A Delsarte–Yudin test of orthogonal simplices with 2, 5 and 5 vertices as a ground state of −ln r on S⁸

N = 12 classical particles lie on the unit sphere in ℝ⁹, and r is the chord between two. The energy E sums −ln r over all 66 pairs, and E₀ is its minimum. The candidate is the vertices of regular simplices of 2, 5 and 5 points, centred at 0 in mutually orthogonal subspaces.

Bounds are rounded outwards (lower ones down, upper ones up). Unlike other decimals, differences from a bound (also as percentages) use its printed value, and shares of the slack are rounded so that they add up.

The simplices contain 1 pair with inner product −1 and 20 pairs with inner product −1/4, and the other 45 pairs are orthogonal.

With t = x·y = 1 − r²/2, a pair has f(t) = −½ ln(2 − 2t). The zonal polynomials of S⁸ are P₁ = t, P₂ = (9t² − 1)/8, P₃ = (11t³ − 3t)/8, P₄ = (143t⁴ − 66t² + 3)/80, … Decimals are calculated from unrounded values, and then rounded.
t | partners n (mean) | f | P₂ | P₃ | P₄
−1 | 1/6 | −0.6931472 | 1 | −1 | 1
−1/4 | 10/3 | −0.4581454 | −7/128 | 37/512 | −29/4096
0 | 15/2 | −0.3465736 | −1/8 | 0 | 3/80
So E/N = ½ Σ n f = −2.120989. The candidate's structure factors S_k = 1 + Σ n P_k are S₁ = 0, S₂ = 3/64, S₃ = 275/256, S₄ = 2917/2048, so it's a 1-design. Any configuration's S_k are sums of squares, and for h = Σ c_k P_k,
2E/N = 12c₀ − h(1) + Σ n (f − h) + Σ_(k≥1) c_k S_k.
A bound needs h ≤ f and c₁, c₂, … ≥ 0.

Interpolating f at its own −1, −1/4, −1/4, 0, 0 gives Newton coefficients −0.6931472, 0.3133358, 0.1155523, 0.06959608, 0.04921663, and h = −0.3175676 + 0.5391148 P₁ + 0.2403077 P₂ + 0.1043062 P₃ + 0.02753378 P₄. It proves E₀/N ≥ −2.20226, and misses the candidate by (c₂S₂ + c₃S₃ + c₄S₄)/2 ≈ 0.0813.

In an ideal 2-design, the 11 partners would have Σt = −1, Σt² = 1/3. Radau quadrature puts them at −1 and the root of 15t + 1, with weights 0.29, 10.71. The divided differences of f at −1, −1/15, −1/15 are
order 0: −0.6931472, −0.3788429, −0.3788429
order 1: 0.3367546, 0.46875
order 2: 0.1414236
Newton's products expand as
t + 1 = 1 + P₁
(t + 1)(t + 1/15) = 8/45 + (16/15) P₁ + (8/9) P₂
So h = −0.3312506 + 0.4876065 P₁ + 0.1257099 P₂. The slack f − h = (t + 1)(t + 1/15)² f⁽³⁾(ξ)/6 is nonnegative, like every derivative of f. Hence E₀/N ≥ (12c₀ − h(1))/2 ≈ (12 × (−0.3312506) − 0.2820658)/2, and
−2.12854 ≤ E₀/N ≤ −2.12098.

These bounds differ by 0.00756, which is 1.9% of the 0.397 saved over random positions. Of the slack, 41.6% comes from t = −1/4, 19.4% from t = 0 and 39.0% from S₂. The candidate is not a ground state: numerical descent reaches a verified E/N ≤ −2.12191, which is below the candidate's E/N by 0.000921, or 12% of the gap. So −2.12854 ≤ E₀/N ≤ −2.12191.

Lower degrees give −2.146 (degree 1, contacts at −0.091).